The second electron miniband of an InAs/InP superlattice with six layers in 21.5 nm

At zero in-plane momentum, an electron's envelope u(z) has H = −(d/dz) p (d/dz) + V, with p = (38.1/m) meV nm² for a relative mass m. These model layers repeat without end:

layer | material | d (nm) | V (meV) | m
1 | InP | 2 | 600 | 0.08
2 | InAs | 7 | 0 | 0.023
3 | InAs0.5P0.5 | 2 | 300 | 0.05
4 | InP | 2 | 600 | 0.08
5 | InAs | 5 | 0 | 0.023
6 | InAs0.5P0.5 | 3.5 | 300 | 0.05

Enclose miniband 2 for all Bloch vectors, in meV.

All bounds are rounded outwards (lower ones down, upper ones up). Widths, gaps and percentages come from the printed bounds.

A free (Neumann) cut lets u jump, so it can only lower the levels. A hard (Dirichlet) one forces u = 0, and can only raise them. Neither leaves any dependence on the Bloch vector. Cutting all six interfaces leaves boxes with levels V + p(jπ/d)², from j = 0 if free and j = 1 if hard. Here p ≈ 476.3, 1657, 762, 476.3, 1657, 762 and pπ²/d² ≈ 1175, 334, 1880, 1175, 654, 614. Rounded outwards, the free levels start 0, 0, 300 and the hard ones 334, 654, 914.

Cutting through the middles of layers 1 and 4 leaves two wells.

between layers | lowest free levels ≥ | lowest hard levels ≤
1 and 4 | 86.95, 383.47 | 105.16, 462.72
4 and 1 | 122.81, 446.69 | 149.53, 543.51

Sorted, these put miniband 2 in [122.81, 149.53] and miniband 3 above 383.47, which proves a gap between them.

Each level is certified by a count. A layer's solution with end values u and w gives ⟨H − E⟩ = a(u² + w²) − 2buw, where q = √(|E − V|/p), a = pq cot qd and b = pq/sin qd (hyperbolic if E < V). Adding these forms gives an exact Schur complement, a cyclic matrix in which neighbouring interfaces couple by −b (the last by +b if u is antiperiodic). So the levels below E number Σ ⌊qd/π⌋, over layers with E > V, plus that matrix's negative pivots (Wittrick–Williams).

By Floquet theory the bottom of miniband 2 is the second antiperiodic level. At E = 135.23, with p and q unrounded in the later columns:

layer | E − V | q | qd | a | b
1 | −464.77 | 0.9879 | 1.976 | 488.920 | 133.027
2 | 135.23 | 0.2857 | 2.000 | −216.624 | 520.517
3 | −164.77 | 0.4650 | 0.930 | 484.993 | 331.155
4 | −464.77 | 0.9879 | 1.976 | 488.920 | 133.027
5 | 135.23 | 0.2857 | 1.429 | 67.763 | 478.125
6 | −164.77 | 0.4650 | 1.628 | 382.774 | 144.779

From the interface before layer 1, the diagonal is 871.694, 272.296, 268.369, 973.913, 556.683, 450.537 and the corner entry 144.779. These rounded entries have pivots 872, 252, −807, 1110, 541, 0.077, of the same signs as the exact ones, so the count is 0 + 1 = 1 and the bottom is above 135.23.

The top of miniband 2 is the second periodic level. At E = 136.22:

layer | E − V | q | qd | a | b
1 | −463.78 | 0.9868 | 1.974 | 488.479 | 133.177
2 | 136.22 | 0.2868 | 2.007 | −221.629 | 524.186
3 | −163.78 | 0.4636 | 0.927 | 484.400 | 331.426
4 | −463.78 | 0.9868 | 1.974 | 488.479 | 133.177
5 | 136.22 | 0.2868 | 1.434 | 65.482 | 479.520
6 | −163.78 | 0.4636 | 1.623 | 381.912 | 145.109

From the interface before layer 1, the diagonal is 870.391, 266.850, 262.771, 972.879, 553.961, 447.394 and the corner entry −145.109. These rounded entries have pivots 870, 246, −852, 1102, 538, −0.043, of the same signs as the exact ones, so the count is 0 + 2 = 2 and the top is below 136.22.

Bisecting on the same count gives the levels for each choice of cut:

cut at | bottom ≥ | top ≤ | excess over the last row's width | time
every interface | 0 | 654 | 6.7×10⁴% | –
every barrier | 122.81 | 149.53 | 2638% | 0.3 s
middle of layer 1 only | 135.05 | 136.26 | 24% | 85 ms on average
middle of layer 2 only | 101 | 378 | 2.8×10⁴% | –
middle of layer 3 only | 134.54 | 136.22 | 72% | –
middle of layer 4 only | 123.3 | 149.1 | 2543% | –
middle of layer 5 only | 124 | 400 | 2.8×10⁴% | –
middle of layer 6 only | 120.0 | 155.5 | 3537% | –
no cut | 135.239 | 136.215 | – | 64 ms

The free cut in layer 4 loses about 12 at the bottom. Adding γu² just after it and subtracting γu² just before it changes nothing in the uncut crystal, but makes the bound 131.365 at γ = 240, 135.239 at γ = 470 and 98.762 at γ = 940 meV nm. These γ are chosen from the uncut crystal's edge state, as about half, once and twice its p(du/dz)/u ≈ 470 there.

With no cut, the bottom is also at most 135.240 and the top at least 136.214, so the width lies in [0.974, 0.976]. Miniband 1 ends in [95.548, 95.549], so the gap below lies in [39.690, 39.692]. Miniband 3 starts in [402.763, 402.764], so the gap above lies in [266.548, 266.550].